Casimir bounds for a Heisenberg magnet in a field on the infinite square bilayer with crossed bonds

Site i has spin sᵢ and spin vector Sᵢ (ħ = 1), for which its name also stands. Letters name the sites of a cell, subscripts give the cell's coordinates, and H is the sum of h over all translations. Enclose the ground-state energy per cell, e₀, for
  (a) h = a₀₀·a₁₀ + a₀₀·a₀₁ + b₀₀·b₁₀ + b₀₀·b₀₁ + a₀₀·b₁₀ + a₁₀·b₀₀ + a₀₀·b₀₁ + a₀₁·b₀₀ + 4a₀₀·b₀₀ − 12(a₀₀ᶻ + b₀₀ᶻ), with all spins 3/2
  (b) h = a₀₀·a₁₀ + a₀₀·a₀₁ + b₀₀·b₁₀ + b₀₀·b₀₁ + a₀₀·b₁₀ + a₁₀·b₀₀ + a₀₀·b₀₁ + a₀₁·b₀₀ + 3a₀₀·b₀₀ − 4(a₀₀ᶻ + b₀₀ᶻ), with all spins 1/2

Bounds are rounded outwards (lower ones down, upper ones up). Percentages come from the rounded numbers as printed.

(a) Giving each term its own lowest eigenvalue, e₀ ≥ −81. Larger blocks can do better, and the addition of angular momenta solves some of them. Translates of a term count as the same term.

Two groups of sites whose spins add up to p and q have, at total spin S, a scalar product of at least [S(S+1) − p(p+1) − q(q+1)]/2. When a block's field μ equals one of its allowed values of S, S(S+1)/2 − μS is least there. Allowing single bonds to take shares of the field, write h as the sum of the left sides in
  a₀₁·a₀₀ − (a₀₀ + a₀₁)ᶻ ≥ (2 − 2·(15/4))/2 − 1 = −15/4
  a₀₁·b₀₀ − (b₀₀ + a₀₁)ᶻ ≥ −15/4
  a₁₀·a₀₀ − (a₀₀ + a₁₀)ᶻ ≥ −15/4
  a₁₀·b₀₀ − (b₀₀ + a₁₀)ᶻ ≥ −15/4
  4[a₀₀·b₀₀ − (a₀₀ + b₀₀)ᶻ] ≥ 4[(2 − 2·(15/4))/2 − 1] = −15
  a₀₀·b₁₀ − (a₀₀ + b₁₀)ᶻ ≥ −15/4
  a₀₀·b₀₁ − (a₀₀ + b₀₁)ᶻ ≥ −15/4
  b₀₁·b₀₀ − (b₀₀ + b₀₁)ᶻ ≥ −15/4
  b₁₀·b₀₀ − (b₀₀ + b₁₀)ᶻ ≥ −15/4
The shared terms add up: −1·2 − 1 − 1·2 − 1 − 4 − 1 − 1 = −12 for a₀₀ᶻ; −1 − 1 − 4 − 1 − 1 − 1·2 − 1·2 = −12 for b₀₀ᶻ. So e₀ ≥ −45.

If the spins of two groups of sites add up to p ≥ q, the scalar product of their spin vectors is at least −q(p + 1). Allowing stars (a site with some of its neighbours), write h as the sum of the left sides in
  (1/3)[a₀₁·a₀₀ − 2(a₀₀ + a₀₁)ᶻ] ≥ (1/3)[(6 − 2·(15/4))/2 − 4] = −19/12
  (1/3)[a₀₁·b₀₀ − 2(b₀₀ + a₀₁)ᶻ] ≥ −19/12
  (1/3)[a₁₀·a₀₀ − 2(a₀₀ + a₁₀)ᶻ] ≥ −19/12
  (1/3)[a₁₀·b₀₀ − 2(b₀₀ + a₁₀)ᶻ] ≥ −19/12
  (10/3)[a₀₀·b₀₀ − 2(a₀₀ + b₀₀)ᶻ] ≥ (10/3)[(6 − 2·(15/4))/2 − 4] = −95/6
  (1/3)[a₀₀·b₁₀ − 2(a₀₀ + b₁₀)ᶻ] ≥ −19/12
  (1/3)[a₀₀·b₀₁ − 2(a₀₀ + b₀₁)ᶻ] ≥ −19/12
  (1/3)[b₀₁·b₀₀ − 2(b₀₀ + b₀₁)ᶻ] ≥ −19/12
  (1/3)[b₁₀·b₀₀ − 2(b₀₀ + b₁₀)ᶻ] ≥ −19/12
  (1/3)a₁₁·(a₁₀ + b₁₀ + a₀₁ + b₀₁ + b₁₁ + a₂₁ + b₂₁ + a₁₂ + b₁₂) ≥ −(1/3)·(3/2)·(29/2) = −29/4
  (1/3)b₁₁·(a₁₀ + b₁₀ + a₀₁ + b₀₁ + a₁₁ + a₂₁ + b₂₁ + a₁₂ + b₁₂) ≥ −29/4
Here 1/3 + (1/3)·2 = 1 for a₀₀·a₀₁, a₀₀·a₁₀, b₀₀·b₀₁, b₀₀·b₁₀; −(1/3)·4 − (1/3)·2 − (1/3)·4 − (1/3)·2 − (10/3)·2 − (1/3)·2 − (1/3)·2 = −12 for a₀₀ᶻ; 1/3 + 1/3 + 1/3 = 1 for a₀₁·b₀₀, a₁₀·b₀₀, a₀₀·b₁₀, a₀₀·b₀₁; −(1/3)·2 − (1/3)·2 − (10/3)·2 − (1/3)·2 − (1/3)·2 − (1/3)·4 − (1/3)·4 = −12 for b₀₀ᶻ; 10/3 + 1/3 + 1/3 = 4 for a₀₀·b₀₀. So e₀ ≥ −43.

Over all pairs of a group with total spin S, Σ Sᵢ·Sⱼ = [S(S+1) − Σ sᵢ(sᵢ+1)]/2. Allowing fully connected groups, write h as the sum of the left sides in
  a₀₀·b₀₀ + a₀₀·a₁₀ + a₀₀·b₁₀ + b₀₀·a₁₀ + b₀₀·b₁₀ + a₁₀·b₁₀ − 3(a₀₀ + b₀₀ + a₁₀ + b₁₀)ᶻ ≥ (12 − 4·(15/4))/2 − 9 = −21/2
  a₀₀·b₀₀ + a₀₀·a₀₁ + a₀₀·b₀₁ + b₀₀·a₀₁ + b₀₀·b₀₁ + a₀₁·b₀₁ − 3(a₀₀ + b₀₀ + a₀₁ + b₀₁)ᶻ ≥ −21/2
Here 1·2 + 1·2 = 4 for a₀₀·b₀₀; −1·6 − 1·6 = −12 for a₀₀ᶻ, b₀₀ᶻ. So e₀ ≥ −21.

For an upper bound, take the state, repeated under the translations (x, y) with x + y even, with
  the singlet a₀₀·b₀₀ = −15/4
  a₁₀ᶻ = b₁₀ᶻ = 3/2
A bond between separate factors of the state gives ⟨Sᵢᶻ⟩⟨Sⱼᶻ⟩. Two cells give e₀ ≤ [4·(−15/4) + 4·(3/2)·(3/2) − 12·3]/2 = −21. The bounds meet, so e₀ = −21.

(b) Term by term, e₀ ≥ −49/4.

Allowing single bonds to take shares of the field, write h as the sum of the left sides in
  a₀₁·a₀₀ − (a₀₀ + a₀₁)ᶻ ≥ (2 − 2·(3/4))/2 − 1 = −3/4
  a₀₁·b₀₀ ≥ −(1/2)·(3/2) = −3/4
  (1/2)a₁₀·a₀₀ ≥ −(1/2)·(1/2)·(3/2) = −3/8
  (1/2)[a₁₀·a₀₀ − (a₀₀ + a₁₀)ᶻ] ≥ (1/2)[(2 − 2·(3/4))/2 − 1] = −3/8
  a₁₀·b₀₀ − (b₀₀ + a₁₀)ᶻ ≥ −3/4
  3a₀₀·b₀₀ ≥ −3·(1/2)·(3/2) = −9/4
  a₀₀·b₁₀ ≥ −3/4
  a₀₀·b₀₁ ≥ −3/4
  (1/2)b₀₁·b₀₀ ≥ −3/8
  (1/2)[b₀₁·b₀₀ − (b₀₀ + b₀₁)ᶻ] ≥ −3/8
  b₁₀·b₀₀ − (b₀₀ + b₁₀)ᶻ ≥ −3/4
Here −1·2 − (1/2)·2 − 1 = −4 for a₀₀ᶻ; 1/2 + 1/2 = 1 for a₀₀·a₁₀, b₀₀·b₀₁; −1 − (1/2)·2 − 1·2 = −4 for b₀₀ᶻ. So e₀ ≥ −33/4 = −8.25.

Allowing stars, write h as the sum of the left sides in
  (2/9)[a₀₁·a₀₀ − (a₀₀ + a₀₁)ᶻ] ≥ (2/9)[(2 − 2·(3/4))/2 − 1] = −1/6
  (2/9)[a₀₁·b₀₀ − (b₀₀ + a₀₁)ᶻ] ≥ −1/6
  (2/9)[a₁₀·a₀₀ − (a₀₀ + a₁₀)ᶻ] ≥ −1/6
  (2/9)[a₁₀·b₀₀ − (b₀₀ + a₁₀)ᶻ] ≥ −1/6
  (20/9)[a₀₀·b₀₀ − (a₀₀ + b₀₀)ᶻ] ≥ (20/9)[(2 − 2·(3/4))/2 − 1] = −5/3
  (2/9)[a₀₀·b₁₀ − (a₀₀ + b₁₀)ᶻ] ≥ −1/6
  (2/9)[a₀₀·b₀₁ − (a₀₀ + b₀₁)ᶻ] ≥ −1/6
  (2/9)[b₀₁·b₀₀ − (b₀₀ + b₀₁)ᶻ] ≥ −1/6
  (2/9)[b₁₀·b₀₀ − (b₀₀ + b₁₀)ᶻ] ≥ −1/6
  (7/18)a₁₁·(a₁₀ + b₁₀ + a₀₁ + b₀₁ + b₁₁ + a₂₁ + b₂₁ + a₁₂ + b₁₂) ≥ −(7/18)·(1/2)·(11/2) = −77/72
  (7/18)b₁₁·(a₁₀ + b₁₀ + a₀₁ + b₀₁ + a₁₁ + a₂₁ + b₂₁ + a₁₂ + b₁₂) ≥ −77/72
Here 2/9 + (7/18)·2 = 1 for a₀₀·a₀₁, a₀₀·a₁₀, b₀₀·b₀₁, b₀₀·b₁₀; −(2/9)·2 − 2/9 − (2/9)·2 − 2/9 − 20/9 − 2/9 − 2/9 = −4 for a₀₀ᶻ; 2/9 + 7/18 + 7/18 = 1 for a₀₁·b₀₀, a₁₀·b₀₀, a₀₀·b₁₀, a₀₀·b₀₁; −2/9 − 2/9 − 20/9 − 2/9 − 2/9 − (2/9)·2 − (2/9)·2 = −4 for b₀₀ᶻ; 20/9 + 7/18 + 7/18 = 3 for a₀₀·b₀₀. So e₀ ≥ −185/36 ≥ −5.1389.

Allowing fully connected groups, write h as the sum of the left sides in
  −a₀₀·b₀₀ ≥ −1/4
  a₀₀·b₀₀ + a₀₀·a₁₀ + a₀₀·b₁₀ + b₀₀·a₁₀ + b₀₀·b₁₀ + a₁₀·b₁₀ − (a₀₀ + b₀₀ + a₁₀ + b₁₀)ᶻ ≥ (2 − 4·(3/4))/2 − 1 = −3/2
  a₀₀·b₀₀ + a₀₀·a₀₁ + a₀₀·b₀₁ + b₀₀·a₀₁ + b₀₀·b₀₁ + a₀₁·b₀₁ − (a₀₀ + b₀₀ + a₀₁ + b₀₁)ᶻ ≥ −3/2
Here −1 + 1·2 + 1·2 = 3 for a₀₀·b₀₀; −1·2 − 1·2 = −4 for a₀₀ᶻ, b₀₀ᶻ. So e₀ ≥ −13/4 = −3.25.

Allowing bipartite blocks (two groups with every bond between them), write h as the sum of the left sides in
  (3/4)[a₀₀·b₀₀ + a₀₀·a₁₀ + a₀₀·b₁₀ + b₀₀·a₁₀ + b₀₀·b₁₀ + a₁₀·b₁₀ − (a₀₀ + b₀₀ + a₁₀ + b₁₀)ᶻ] ≥ (3/4)[(2 − 4·(3/4))/2 − 1] = −9/8
  (3/4)[a₀₀·b₀₀ + a₀₀·a₀₁ + a₀₀·b₀₁ + b₀₀·a₀₁ + b₀₀·b₀₁ + a₀₁·b₀₁ − (a₀₀ + b₀₀ + a₀₁ + b₀₁)ᶻ] ≥ −9/8
  (1/8)[(a₁₀ + b₁₀ + a₀₁ + b₀₁)·(a₀₀ + b₀₀ + a₁₁ + b₁₁) − 2(a₀₀ + b₀₀ + a₁₀ + b₁₀ + a₀₁ + b₀₁ + a₁₁ + b₁₁)ᶻ] ≥ (1/8)[(6 − 2·6)/2 − 4] = −7/8
Here (3/4)·2 + (3/4)·2 = 3 for a₀₀·b₀₀; 3/4 + (1/8)·2 = 1 for a₀₀·a₁₀, a₀₀·b₁₀, a₁₀·b₀₀, b₀₀·b₁₀, a₀₀·a₀₁, a₀₀·b₀₁, a₀₁·b₀₀, b₀₀·b₀₁; −(3/4)·2 − (3/4)·2 − (1/8)·8 = −4 for a₀₀ᶻ, b₀₀ᶻ. So e₀ ≥ −25/8 = −3.125.

For an upper bound, take the state, repeated under the translations (x, y) with x + y even, with
  the singlet a₀₀·b₀₀ = −3/4
  a₁₀ᶻ = b₁₀ᶻ = 1/2
Two cells give e₀ ≤ [3·(−3/4) + 3·(1/2)·(1/2) − 4]/2 = −11/4 = −2.75.

Hence −3.125 ≤ e₀ ≤ −2.75, a gap of 14% of the trial energy's depth below the spectrum's mean (at 0).